An exciton in a square quantum well

An electron and a hole with m_h/m_e = 3 lie between hard walls at z = 0 and 0.5. With p their relative momentum in the plane and r their distance, H = ½p² − 0.375∂²/∂z_e² − 0.125∂²/∂z_h² − 1/r, in effective atomic units. In the continuum, enclose E, the second level with L_z = 0 that is even about the midplane, measured from 2π².

Bounds are rounded outwards (lower ones down, upper ones up), with the costs Δ rounded down, and θ and the lowest K up. Percentages come from the printed bounds, and the one after “at most” is rounded up.

With ρ the distance in the plane, 1/r ≤ 1/ρ gives the two-dimensional level n = 3/2, E ≥ −2/9.

Subband n is sin(nπz/0.5). The next six pairs of electron and hole subbands of even parity, (1, 3), (2, 2), (1, 5), (2, 4), (3, 1) and (3, 3), cost 2, 3, 6, 6, 6 and 8 times 2π² more than the lowest, or at least Δ = 39.4, 59.2, 118, 118, 118 and 157. Hydrogen's ground state gives ⟨1/r⟩ ≤ √(2⟨K⟩) for the whole kinetic energy K. The ratio of that bound to K's excess over the threshold falls as K grows. So in the higher subbands it is greatest at their lowest K, about 59.3, where it's √118.6/39.4 ≤ θ = 0.28. So 0.72Δ is left after the attraction. Let V(ρ) be the elements of 1/r from the lowest subband, with V₁ the diagonal one. Keeping that subband alone, the planar well of depth V₁ bounds E from above. Completing a square with each higher subband's remaining cost gives the deeper well W = V₁ + ΣV²/(0.72Δ), which bounds it from below. The table shows three of the V. Its W sums five, unrounded, and charges the rest of the variance to the sixth Δ.
ρ | 1/ρ | V₁ | V to (1, 3) | V to (2, 2) | V to (1, 5) | variance of 1/r | W | 0.99/ρ + 0.005
0.02 | 50.0 | 16.0 | −3.3 | 6.4 | −0.069 | 160 | 18.4 | 49.5
0.04 | 25.0 | 12.0 | −2.1 | 3.9 | −0.065 | 44 | 12.8 | 24.8
0.08 | 12.5 | 8.34 | −1.1 | 2.0 | −0.055 | 8.2 | 8.51 | 12.4
0.2 | 5.00 | 4.37 | −0.26 | 0.46 | −0.027 | 0.37 | 4.38 | 4.96
0.3 | 3.33 | 3.10 | −0.11 | 0.19 | −0.014 | 0.063 | 3.10 | 3.31
0.6 | 1.67 | 1.63 | −0.019 | 0.033 | −0.0031 | 0.0018 | 1.63 | 1.66
1 | 1.00 | 0.992 | −0.0045 | 0.0077 | −7.9e-4 | 1.0e-4 | 0.992 | 0.995
3 | 0.333 | 0.333 | −1.7e-4 | 3.0e-4 | −3.2e-5 | 1.5e-7 | 0.333 | 0.335
5 | 0.200 | 0.200 | −3.8e-5 | 6.5e-5 | −7.0e-6 | 7.2e-9 | 0.200 | 0.203
10 | 0.100 | 0.100 | −4.7e-6 | 8.1e-6 | −8.8e-7 | 1.1e-10 | 0.100 | 0.104
The last column is proved to exceed W, so E ≥ −0.005 − 0.99²/(2·1.5²) ≥ −0.223, which gains nothing. The mean squared separation along z is 0.25·(1/6 − 1/π²) ≈ 0.01634, so far out V₁ ≈ 1/ρ − 0.00817/ρ³.

Fine staircases put V₁'s level between −0.19229 and −0.19201, so E ≤ −0.19201. All the V² add up to the variance of 1/r in the lowest subband, so W's sum can stop after a few terms, with the remainder charged to the next Δ:
terms | next Δ | lower | gap/binding | seconds
0 | 39.4 | −0.19508 | 1.6% | 0.6
1 | 59.2 | −0.19420 | 1.1% | 0.6
2 | 118 | −0.19360 | 0.83% | 0.7
3 | 118 | −0.19360 | 0.83% | 0.6
5 | 157 | −0.19347 | 0.76% | 0.6
So one subband misses at most 0.77% of the binding energy, which is taken at the upper bound. The staircases' own error is 19% of the last gap.

The one-subband state has ⟨ρ⟩ ≈ 4.03 and ⟨V₁⟩ ≈ 0.365, and ⟨V²⟩/Δ is 0.0059/39.4 ≈ 1.5e-4 for (1, 3), 0.021/59.2 ≈ 3.5e-4 for (2, 2), 1.4e-5/118 ≈ 1.2e-7 for (1, 5), 0.0021/118 ≈ 1.8e-5 for (2, 4) and 0.0059/118 ≈ 5.0e-5 for (3, 1) (uncertified).

Scaling the width, with each E measured from its own subband:
width | θ | lower | upper | gap/binding
0.15 | 0.083 | −0.209539 | −0.209286 | 0.12%
0.3 | 0.17 | −0.201300 | −0.200677 | 0.31%
0.4 | 0.23 | −0.197040 | −0.196055 | 0.50%
0.5 | 0.28 | −0.19347 | −0.19201 | 0.76%
0.6 | 0.34 | −0.19049 | −0.18842 | 1.1%